A sum of squares for three coupled anharmonic coordinates

(a) A particle in three dimensions has H = −∇² + V with V = x⁴/4 + 4x²z² + z⁴/4 − x²y/4 + 2y² + z² (ħ²/2m = 1). E₀ is its lowest energy. Enclose E₀ between a sum of squares and a Gaussian.
(b) As in (a), with V = x⁴/4 + 4x²z² + z⁴/4 − x²y/2 + 2y² + z².
(c) As in (a), with V = x⁴/4 + 4x²z² + z⁴/4 − x²y + 2y² + z².

Bounds are rounded outwards (lower ones down, upper ones up). Gaps and percentages come from the rounded numbers as printed.

(a) For any real vector field W, H = ΣAᵢ†Aᵢ + U with Aᵢ = ∂ᵢ + Wᵢ and U = V + div W − |W|². So E₀ ≥ min U.

W = (x, y, z) has div W = 3 and |W|² = x² + y² + z², so
  U = x⁴/4 + 4x²z² + z⁴/4 − x²y/4 − x² + y² + 3
    = (1/4)(x² − y/2 − 2)² + z⁴/4 + 4x²z² + (15/16)(y − 4/15)² + 29/15
and E₀ ≥ 29/15 > 1.933.

W = (3x/4, 5y/4, 5z/4) has div W = 13/4 and |W|² = 9x²/16 + 25y²/16 + 25z²/16, so
  U = x⁴/4 + 4x²z² + z⁴/4 − x²y/4 − 9x²/16 + 7y²/16 − 9z²/16 + 13/4
    = (1/4)(x² + z²/2 − y/2 − 9/8)² + (3/16)(z² + y/3 − 3/4)² + 15x²z²/4 + (17/48)(y − 9/34)² + 1525/544
and E₀ ≥ 1525/544 > 2.803.

W = (2x/3, 4y/3 − 1/15, 7z/6) has div W = 19/6 and |W|² = 4x²/9 + 16y²/9 + 49z²/36 − 8y/45 + 1/225, so
  U = x⁴/4 + 4x²z² + z⁴/4 − x²y/4 − 4x²/9 + 2y²/9 − 13z²/36 + 8y/45 + 1423/450
    = (1/4)(x² + 2z²/3 − y/2 − 8/9)² + (5/36)(z² + 3y/5 − 22/75)² + 11x²z²/3 + (79/720)(y + 8/395)² + z²/60 + 62981/21330
and E₀ ≥ 62981/21330 > 2.952.

W = (3x/4, 11y/8 − x²/16, 5z/4) has div W = 27/8 and |W|² = x⁴/256 − 11x²y/64 + 9x²/16 + 121y²/64 + 25z²/16, so
  U = 63x⁴/256 + 4x²z² + z⁴/4 − 5x²y/64 − 9x²/16 + 7y²/64 − 9z²/16 + 27/8
    = (63/256)(x² + 128z²/189 − 10y/63 − 8/7)² + (311/2268)(z² + 60y/311 − 1647/2488)² + 11x²z²/3 + (61/622)(y − 135/488)² + 46629/15616
and E₀ ≥ 46629/15616 > 2.985.

Upper bound. Let ψ² be Gaussian with variances (α, β, δ) and mean (0, y₀, 0), so that its kinetic energy is 1/(4α) + 1/(4β) + 1/(4δ). Here ⟨V⟩ = 3α²/4 + 4αδ + 3δ²/4 − y₀α/4 + 2y₀² + 2β + δ. With α = 1/3, β = 1/3, δ = 1/3 and y₀ = 0, E₀ ≤ (3/4 + 3/4 + 3/4) + (1/12 + 4/9 + 1/12 + 2/3 + 1/3) = 139/36 < 3.862.

So 2.985 ≤ E₀ ≤ 3.862, a gap of 23% of the zero-point energy. Numerically (uncertified) E₀ ≈ 3.7845. On the same scale the lower bounds 1.933, 2.803, 2.952 and 2.985 miss it by 49%, 26%, 22% and 21%, and the upper by 2.0%.

(b) W = (2x/3, 2y/3, 2z/3) has div W = 2 and |W|² = 4x²/9 + 4y²/9 + 4z²/9, so
  U = x⁴/4 + 4x²z² + z⁴/4 − x²y/2 − 4x²/9 + 14y²/9 + 5z²/9 + 2
    = (1/4)(x² − y − 8/9)² + (1/4)(z² − 2/9)² + 4x²z² + (47/36)(y − 8/47)² + 2z²/3 + 6671/3807
and E₀ ≥ 6671/3807 > 1.752.

W = (x/2, 7y/6, 7z/6) has div W = 17/6 and |W|² = x²/4 + 49y²/36 + 49z²/36, so
  U = x⁴/4 + 4x²z² + z⁴/4 − x²y/2 − x²/4 + 23y²/36 − 13z²/36 + 17/6
    = (1/4)(x² + z²/2 − y − 1/2)² + (3/16)(z² + 2y/3 − 17/27)² + 15x²z²/4 + (11/36)(y − 5/33)² + 7189/2673
and E₀ ≥ 7189/2673 > 2.689.

W = (3x/4, 5y/4 − 1/8, 5z/4) has div W = 13/4 and |W|² = 9x²/16 + 25y²/16 + 25z²/16 − 5y/16 + 1/64, so
  U = x⁴/4 + 4x²z² + z⁴/4 − x²y/2 − 9x²/16 + 7y²/16 − 9z²/16 + 5y/16 + 207/64
    = (1/4)(x² + z²/2 − y − 9/8)² + (3/16)(z² + 2y/3 − 3/4)² + 15x²z²/4 + (5/48)(y − 3/10)² + 897/320
and E₀ ≥ 897/320 > 2.803.

W = (3x/5, 7y/5 − x²/5, 6z/5) has div W = 16/5 and |W|² = x⁴/25 − 14x²y/25 + 9x²/25 + 49y²/25 + 36z²/25, so
  U = 21x⁴/100 + 4x²z² + z⁴/4 + 3x²y/50 − 9x²/25 + y²/25 − 11z²/25 + 16/5
    = (21/100)(x² + 20z²/21 + y/7 − 6/7)² + (5/84)(z² − 12y/25 − 102/125)² + 18x²z²/5 + (11/500)(y + 6/55)² + 4133/1375
and E₀ ≥ 4133/1375 > 3.005.

Upper bound. Here ⟨V⟩ = 3α²/4 + 4αδ + 3δ²/4 − y₀α/2 + 2y₀² + 2β + δ. With α = 1/3, β = 1/3, δ = 1/3 and y₀ = 0, E₀ ≤ (3/4 + 3/4 + 3/4) + (1/12 + 4/9 + 1/12 + 2/3 + 1/3) = 139/36 < 3.862.

So 3.005 ≤ E₀ ≤ 3.862, a gap of 23% of the zero-point energy. Numerically (uncertified) E₀ ≈ 3.7779. On the same scale the lower bounds 1.752, 2.689, 2.803 and 3.005 miss it by 54%, 29%, 26% and 20%, and the upper by 2.2%.

(c) W = (x/2, y/2, z/2) has div W = 3/2 and |W|² = x²/4 + y²/4 + z²/4, so
  U = x⁴/4 + 4x²z² + z⁴/4 − x²y − x²/4 + 7y²/4 + 3z²/4 + 3/2
    = (1/4)(x² − 2y − 1/2)² + (1/4)(z² − 1/2)² + 4x²z² + (3/4)(y − 1/3)² + z² + 31/24
and E₀ ≥ 31/24 > 1.29.

W = (2x/5, 4y/5, 6z/5) has div W = 12/5 and |W|² = 4x²/25 + 16y²/25 + 36z²/25, so
  U = x⁴/4 + 4x²z² + z⁴/4 − x²y − 4x²/25 + 34y²/25 − 11z²/25 + 12/5
    = (1/4)(x² + z²/2 − 2y − 21/50)² + (3/16)(z² + 4y/3 − 67/75)² + 15x²z²/4 + x²/20 + (2/75)(y + 1/2)² + 5499/2500
and E₀ ≥ 5499/2500 > 2.19.

W = (x/2, y − 1/4, z) has div W = 5/2 and |W|² = x²/4 + y² + z² − y/2 + 1/16, so
  U = x⁴/4 + 4x²z² + z⁴/4 − x²y − x²/4 + y² + y/2 + 39/16
    = (1/4)(x² − 2y − 1/2)² + z⁴/4 + 4x²z² + 19/8
and E₀ ≥ 19/8 > 2.37.

W = (11x/20, 7y/5 − 7x²/20, 6z/5) has div W = 63/20 and |W|² = 49x⁴/400 − 49x²y/50 + 121x²/400 + 49y²/25 + 36z²/25, so
  U = 51x⁴/400 + 4x²z² + z⁴/4 − x²y/50 − 121x²/400 + y²/25 − 11z²/25 + 63/20
    = (51/400)(x² + 50z²/51 − 4y/51 − 62/51)² + (13/102)(z² + y/13 − 347/650)² + 15x²z²/4 + 3x²/400 + (1/26)(y − 9/50)² + 731/250
and E₀ ≥ 731/250 > 2.92.

Upper bound. Here ⟨V⟩ = 3α²/4 + 4αδ + 3δ²/4 − y₀α + 2y₀² + 2β + δ. With α = 1/3, β = 1/3, δ = 1/3 and y₀ = 0, E₀ ≤ (3/4 + 3/4 + 3/4) + (1/12 + 4/9 + 1/12 + 2/3 + 1/3) = 139/36 < 3.87.

So 2.92 ≤ E₀ ≤ 3.87, a gap of 25% of the zero-point energy. Numerically (uncertified) E₀ ≈ 3.750. On the same scale the lower bounds 1.29, 2.19, 2.37 and 2.92 miss it by 66%, 42%, 37% and 22%, and the upper by 3.2%.